Josephson array at offset charge 1/2 on the checkerboard lattice: moment bootstrap

On the infinite checkerboard lattice (a square lattice with both diagonals in every second square), each site has a phase θ and an integer charge n = −i∂/∂θ. A site has 4 square bonds and 2 diagonal bonds. With ν = n − 1/2 and θ_ij = θ_i − θ_j,
H = ½ Σ ν_i² − 0.1 Σ_square cos θ_ij − 0.1 Σ_diagonal cos θ_ij.
Bound the ground-state energy per site, e.

Bounds and proved ranges are rounded outwards (lower ends down, upper ends up). Gaps come from the rounded bounds.

A first lower bound is an uncertainty relation. Let C + iS = 0.1 Σ_square exp i(θ − θ_j) + 0.1 Σ_diagonal exp i(θ − θ_j) around a site, so that C² + S² ≤ 0.36. For A = ν − i(2/3)S, A†A ≥ 0 reads ν² ≥ (2/3)C − (4/9)S². A site's energy is at least ½ν² − ½C ≥ (2/9)C² − (1/6)C − 0.08, so e ≥ −0.11125. Using instead ν² ≥ 1/4 and C ≤ 0.6 gives −0.175.

Trial states give the upper bounds 0.0258 from a mean-field product with ⟨n⟩ = 0.50 and |⟨exp iθ⟩| = 0.64; 0.0226 from a product of clusters of 4 sites.

The bootstrap works with the moments of a large periodic lattice's ground state, which stays a ground state when averaged over the space group, complex conjugation, the global phase and (θ, ν) → (−θ, −ν). Let 1 be a neighbour of site 0 across a square bond and 2 be a neighbour across a diagonal bond, with a prime for another such neighbour, and average over the choices. Products are Weyl-ordered. Then
e = ½⟨ν²⟩ − 0.2⟨cos(θ₀ − θ₁)⟩ − 0.1⟨cos(θ₀ − θ₂)⟩.
Minimizing this under constraints that the ground state obeys gives a lower bound. For any operators O, the matrix ⟨O†O′⟩ is positive (positivity), and ⟨[H, O]⟩ = 0 (stationarity). As no O can lower the energy, the matrix G(O, O′) = ½⟨O†[H, O′] + O′†[H, O]⟩ is positive too (stability). For example,
⟨[H, ν₀ exp i(θ₀ − θ₁)]⟩ = −0.05 − 0.15⟨cos(θ₁ − θ₁′)⟩ − 0.1⟨cos(θ₁ − θ₂)⟩ − ⟨ν₀ν₁ cos(θ₀ − θ₁)⟩ + ⟨ν₀² cos(θ₀ − θ₁)⟩ + 0.05⟨cos(2θ₀ − 2θ₁)⟩ + 0.15⟨cos(2θ₀ − θ₁ − θ₁′)⟩ + 0.1⟨cos(2θ₀ − θ₁ − θ₂)⟩ = 0
⟨[H, ν₀ exp i(θ₀ − θ₂)]⟩ = −0.05 − 0.2⟨cos(θ₁ − θ₂)⟩ − 0.05⟨cos(θ₂ − θ₂′)⟩ − ⟨ν₀ν₂ cos(θ₀ − θ₂)⟩ + ⟨ν₀² cos(θ₀ − θ₂)⟩ + 0.05⟨cos(2θ₀ − 2θ₂)⟩ + 0.2⟨cos(2θ₀ − θ₁ − θ₂)⟩ + 0.05⟨cos(2θ₀ − θ₂ − θ₂′)⟩ = 0
G(ν, ν) = 0.2⟨cos(θ₀ − θ₁)⟩ + 0.1⟨cos(θ₀ − θ₂)⟩
G(exp(iθ), exp(iθ)) = 1/2
G(ν exp(iθ), ν exp(iθ)) = 1/8 + (3/2)⟨ν²⟩ + 0.2⟨cos(θ₀ − θ₁)⟩ + 0.1⟨cos(θ₀ − θ₂)⟩
G(exp(iθ), ν exp(iθ)) = 1/4 + ⟨ν²⟩

The first rung is positivity for the operators 1, ν₀, and ν_j and exp ±iθ_0j for the 6 neighbours j of site 0. Later rungs add stationarity and stability, which grow with the moments in use, and these groups of operators (not counting any that the first rung has):
phases (23 operators): exp iθ within two steps
two-step (62 operators): exp iθ_ik for two-step paths ijk that contain site 0
doubles (12 operators): exp 2iθ_ij on bonds at site 0
kicks (38 operators): exp iθ_i times 1, ν_i, ν_j or exp iθ_ij on the same bonds
currents (24 operators): ν_i exp ±iθ_ij there
integers: ⟨O†N(N − 1)O′⟩ is positive for phase factors O, as N = n₀ or n₀ + n_j is a whole number
Each dual certificate is checked in interval arithmetic. Its residual is controlled by a priori bounds from ⟨ν²⟩ ≤ 0.86, which holds because e is at most the energy of n = 0.

Each row keeps the earlier constraints. Where there was a choice, the first column shows the gap that each candidate would leave, and the best was taken. Gaps to 0.0226 are relative to the best trial state's gain over the state n = 0, which is 1/8 − 0.0226 = 0.1024.
gap if added | added | moments | largest matrix | e ≥ | gap | seconds (other candidates excluded)
– | first rung | 21 | 20 | −0.0684 | 89% | 0.02
phases 89%, two-step 78%, doubles 76%, kicks 60%, currents 61%, integers 70%, stationarity 89%, stability 89% | kicks | 72 | 38 | −0.0390 | 60% | 0.04
phases 59%, two-step 60%, doubles 60%, currents 60%, integers 33%, stationarity 59%, stability 60% | integers | 185 | 38 | −0.0111 | 33% | 0.09
phases 28%, two-step 32%, doubles 33%, currents 24%, stationarity 29%, stability 31% | currents | 191 | 44 | −0.0017 | 24% | 0.1
phases 19%, two-step 17%, doubles 23%, stationarity 23%, stability 24% | two-step | 1043 | 106 | 0.0047 | 17% | 1
phases 17%, doubles 17%, stationarity 17%, stability 17% | stationarity | 1043 | 106 | 0.0047 | 17% | 1
phases 17%, doubles 17%, stability 17% | stability | 1443 | 106 | 0.0052 | 17% | 7
phases 17%, doubles 17% | doubles | 1573 | 118 | 0.0055 | 17% | 9
– | phases | 1713 | 118 | 0.0055 | 17% | 11
The last rung has 109 stationarity equations. Its gap is 51% without integers, 21% without currents, 18% without two-step and still 17% without any one of stability, stationarity, doubles, kicks or phases.

Some optimal moments of the first and last rungs follow. They are uncertified, and quantities at an optimum use their unrounded values. Extremizing a moment on the last rung, with the energy held below the best trial state's, proves a range for it. A dash marks a first-rung moment that isn't in e, or a range that wasn't calculated.
moment | first rung | last rung | proved range
⟨ν²⟩ | 0.117 | 0.291 | 0.263 to 0.351
⟨cos(θ₀ − θ₁)⟩ | 0.42 | 0.47 | 0.32 to 0.52
⟨cos(θ₀ − θ₂)⟩ | 0.42 | 0.47 | 0.30 to 0.53
⟨ν₀ν₁⟩ | – | −0.039 | –
⟨cos(2θ₀ − 2θ₁)⟩ | – | 0.033 | –
At the last optimum, G(exp(iθ), ν exp(iθ))² ≤ G(exp(iθ), exp(iθ)) G(ν exp(iθ), ν exp(iθ)) reads 0.541² ≤ 0.500 × 0.701. In all, 0.0055 ≤ e ≤ 0.0226. Fitted to the last rung's moments, the operator A ≈ ν₀ − 0.22i Σ_square sin θ_0j − 0.18i Σ_diagonal sin θ_0j + 0.13i Σ_square sin 2θ_0j + 0.093i Σ_diagonal sin 2θ_0j has ⟨A†A⟩ = 0.028 before rounding, against 0.29 for its first term alone, so its square is a nearly tight constraint.

With kicks, integers, currents, two-step and stationarity added, at other Josephson couplings:
factor | e ≥ | trial state's e | ⟨ν²⟩
1/4 | 0.0997 | 0.1042 | 0.249 to 0.271
1/2 | 0.0712 | 0.0801 | 0.249 to 0.297
2 | −0.155 | −0.121 | 0.31 to 0.52
4 | −0.536 | −0.500 | 0.50 to 0.74